Temple and Schur bounds for V₄ as an open chain of 4

Site 1 is V⁴⁺ (s = 1/2); sites 2, 3, 4 are V³⁺ (s = 1). H = Σ J Sᵢ·Sⱼ over 3 bonds (model values, cm⁻¹):
J = 60 on 1–2
J = 10 on 3–4
J = 9 on 2–3
Bound E(S), the lowest energy of total spin S, and find the ground state's spin.

Bounds are rounded outwards (lower ones down, upper ones up), and the squared elements w and the terms of Schur's sum are rounded up. Errors and differences come from the printed numbers.

With S(…) summing spins, H is H₀ = 60 S₁·S₂ + 9 S(1,2,4)·S₃ plus V = −9 S₁·S₃ + S₃·S₄. If S(1,2) and S(1,2,4) have spins a and b, H₀ has Kambe's levels ε = 30 a(a+1) − 4.5 b(b+1) + 4.5 S(S+1) − 91.5. Piece by piece,
  −9 S₁·S₃ ≥ −9×(1/2)×1 = −4.5
  S₃·S₄ ≥ −1×(1 + 1) = −2
So V ≥ −4.5 − 2 = −6.5.

By Weyl, a sector's nth level is at least its nth ε − 6.5; ρ is this bound for n = 2. Its first Kambe state has ⟨H⟩ = η ≥ E, where each bond of V adds J × projection factors × the dot product of the groups it joins. V's squared elements w to other states follow from 6j symbols, and only nonzero ones are listed. Temple gives E ≥ η − Σw/(ρ − η) if η < ρ. The Schur complement gives E ≥ L if L < ρ and Σ w/(ε − 6.5 − L) ≤ η − L.

S = 1/2, 4 multiplets: (a, b) = (1/2, 3/2) at ε = −82.5, (1/2, 1/2) at −69, (3/2, 3/2) at 7.5, (3/2, 1/2) at 21.
  η = −82.5 − 9×(−1/9)×(−5/2) + 1×(2/3)×(−5/2) = −260/3, between −86.6667 and −86.6666, and ρ = −75.5.
  To (1/2, 1/2) at −69: w = (−9 + 3×1)²×2/81 < 0.8889
  To (3/2, 3/2) at 7.5: w = 9²×20/81 = 20
  To (3/2, 1/2) at 21: w = 9²×1/81 = 1
  Temple: E ≥ −86.6667 − 21.8889/11.1666 ≥ −88.627.
  Schur: L = −86.982 works, as 0.8889/11.482 + 20/87.982 + 1/101.482 ≤ 0.0775 + 0.2274 + 0.0099 = 0.3148 ≤ 0.3153.

S = 3/2, 5 multiplets: (a, b) = (1/2, 3/2) at ε = −69, (1/2, 1/2) at −55.5, (3/2, 5/2) at −1.5, (3/2, 3/2) at 21, …
  η = −69 − 9×(−1/9)×(−1) + 1×(2/3)×(−1) = −212/3, between −70.6667 and −70.6666, and ρ = −62.
  To (1/2, 1/2) at −55.5: w = (−9 + 3×1)²×5/81 < 2.223
  To (3/2, 5/2) at −1.5: w = 9²×3/10 = 24.3
  To (3/2, 3/2) at 21: w = 9²×16/405 = 3.2
  To (3/2, 1/2) at 34.5: w = 9²×5/162 = 2.5
  Temple: E ≥ −70.6667 − 32.223/8.6666 ≥ −74.385.
  Schur: L = −71.351 works, as 2.223/9.351 + 24.3/63.351 + 3.2/85.851 + 2.5/99.351 ≤ 0.2378 + 0.3836 + 0.0373 + 0.0252 = 0.6839 ≤ 0.6843.

Diagonalization certifies −86.9163 ≤ E(1/2) ≤ −86.9162. Errors from that upper end, relative to η − E ≈ −86.6666 + 86.9162 = 0.2496, with Schur and Ritz keeping the lowest Kambe states exactly:
  Weyl: ≥ −89 (835%)
  Temple: ≥ −88.627 (685%)
  1 state: ≥ −86.982 (26%), ≤ −86.6666 (100%)
  2 states: ≥ −86.945 (12%), ≤ −86.717 (80%)
  3 states: ≥ −86.9177 (0.60%), ≤ −86.904 (4.9%)
Second-order perturbation theory, −86.6666 − 0.8889/13.5 − 20/90 − 1/103.5 ≈ −86.964, is too low by 19% of η − E.

For other spins Weyl gives E(5/2) ≥ −53 from (1/2, 3/2), E(7/2) ≥ 46 from (3/2, 5/2). So S = 1/2 is lowest, by between −71.351 + 86.9162 = 15.5652 and −70.6666 + 86.9163 = 16.2497 cm⁻¹.